Certifying the spin gap of a wheel with 7 spokes in the Hubbard model

The eight sites have one orbital each, and the 14 bonds are 1–2–…–8, 1–7, 1–8, 2–8, 3–8, 4–8, 5–8 and 6–8. The Hamiltonian is H = −t Σ hᵢⱼ + U Σ nᵢ↑nᵢ↓, where hᵢⱼ = Σσ (c†ᵢσ cⱼσ + h.c.) hops along a bond. Here t = −1 and U = 4, so energies are in units of |t|.

For four electrons in this finite lattice model, E(S) is the lowest energy with total spin S. Which spin lies lowest, and by how much?

Bounds are rounded outwards (lower ones down, upper ones up). Gaps and ratios come from the rounded numbers.

The one-electron levels are −1.828, −1.802 (twice), −0.445 (twice), 1.247 (twice) and 3.828, so four free electrons leave an open shell, with two in the two orbitals at −1.802.

S | multiplets | free electrons | E(S) ≤ (numerical eigenvector)
0 | 336 | −7.26 | −6.353
1 | 378 | −7.26 | −6.555
2 | 70 | −5.88 | −5.877

The trial states suggest Δ = E(0) − E(1) ≈ 0.202, but a positive lower bound on Δ needs a lower bound on E(0) above −6.555. We minimize ⟨H⟩ over moments for which ⟨A†B⟩ is a positive semidefinite matrix, and verify the dual solution in interval arithmetic. The sector enters as ⟨A†Z⟩ = 0 for Z = Σnᵢ − 4 and the total Sᶻ − S and S⁺, which annihilate a multiplet's top state. Operators that lead to an impossible sector are set to annihilate the state. Moments are averaged over the 14 permutations of the sites that preserve H. Rung 0 draws A and B from 1, cᵢσ, nᵢ, nᵢ↑nᵢ↓, cᵢ↑cᵢ↓ and the spins Sᵢ, and each later rung adds a family, all together with adjoints, spin-rotated images and i ↔ j.

rung | added | moments | seconds | E(0) ≥ | E(1) ≥ | Δ ≥ | Δ ≤
0 | – | 29 and 49 | 0.07 | −7.247 | −7.247 | −0.692 | 0.894
1 | nᵢ↓cᵢ↑ on the 8 sites | 38 and 67 | 0.07 | −7.242 | −6.886 | −0.687 | 0.533
2 | Sᶻᵢcⱼ↑ + S⁻ᵢcⱼ↓ on the 14 bonds | 90 and 178 | 0.3 | −6.835 | −6.782 | −0.280 | 0.429
3 | Sᶻᵢcₖ↑ + S⁻ᵢcₖ↓ on the 14 pairs i, k two bonds apart | 173 and 370 | 0.9 | −6.718 | −6.709 | −0.163 | 0.356
4 | nᵢcⱼ↑ on the 14 bonds | 269 and 581 | 3.0 | −6.676 | −6.688 | −0.121 | 0.335
5 | c†ⱼ↓cᵢ↑cᵢ↓ on the 14 bonds | 392 and 840 | 4.6 | −6.635 | −6.659 | −0.080 | 0.306
6 | c†ᵢσ cⱼσ′ and cᵢσ cⱼσ′ on the 14 bonds | 420 and 919 | 4.9 | −6.583 | −6.647 | −0.028 | 0.294

No rung proves Δ > 0: the last leaves 0.230 between the bounds on E(0), which is 1.1 times the expected gap. Here the sectors are small enough for verified Cholesky factorizations of H − E. With the numerical eigenvectors they give −6.3540 ≤ E(0) ≤ −6.3539 and −6.5557 ≤ E(1) ≤ −6.5556, so 0.2016 ≤ Δ ≤ 0.2018. They also give E(S) ≥ −5.8774 for every remaining spin, so the ground state is a triplet. The differences of each rung's two lower bounds, −0.356, −0.053, −0.009, 0.012, 0.024 and 0.064 from rung 1 on, are only estimates, and rungs 1, 2 and 3 have the sign opposite to the trial states'.

Fixing Sᶻ = 0 alone could never prove this order, since the triplet has such a component too. At rung 6 the bound with no condition on the spin is −6.714, against −6.583 for S = 0.

Some uncertified moments at rung 6, beside the symmetry-averaged trial states', are:

moment | S = 0, optimum | S = 0, trial | S = 1, optimum | S = 1, trial
⟨Sᶻ₁⟩ | 0.000 | 0.000 | 0.095 | 0.094
⟨Sᶻ₈⟩ | 0.000 | 0.000 | 0.337 | 0.345
⟨h₁₂⟩ | −0.641 | −0.648 | −0.636 | −0.638
⟨h₁₈⟩ | −0.335 | −0.317 | −0.344 | −0.342
electrons per orbital at −1.828 | 0.990 | 0.963 | 0.989 | 0.988
electrons per orbital at −1.802 | 1.391 | 1.385 | 1.391 | 1.394
electrons per orbital at −0.445 | 0.093 | 0.107 | 0.099 | 0.093
electrons per orbital at 1.247 | 0.018 | 0.022 | 0.014 | 0.017

For other values of U the first rungs give these lower bounds on Δ.

U | E(1) ≤ | E(0) ≤ | difference | rung 1 | rung 2 | rung 3 | rung 4 | rung 5 | rung 6
−8 | −13.616 | −18.555 | −4.939 | −5.603 | −5.498 | −5.436 | −5.077 | −5.008 | −5.008
−2 | −8.554 | −9.327 | −0.773 | −1.227 | −1.058 | −1.011 | −0.863 | −0.822 | −0.819
1 | −6.958 | −6.880 | 0.078 | −0.284 | −0.118 | −0.055 | −0.028 | −0.002 | 0.020
2 | −6.772 | −6.639 | 0.133 | −0.470 | −0.195 | −0.102 | −0.063 | −0.028 | 0.008
8 | −6.371 | −6.104 | 0.267 | −0.871 | −0.348 | −0.215 | −0.171 | −0.128 | −0.056
16 | −6.250 | −5.937 | 0.313 | −0.992 | −0.401 | −0.247 | −0.200 | −0.159 | −0.073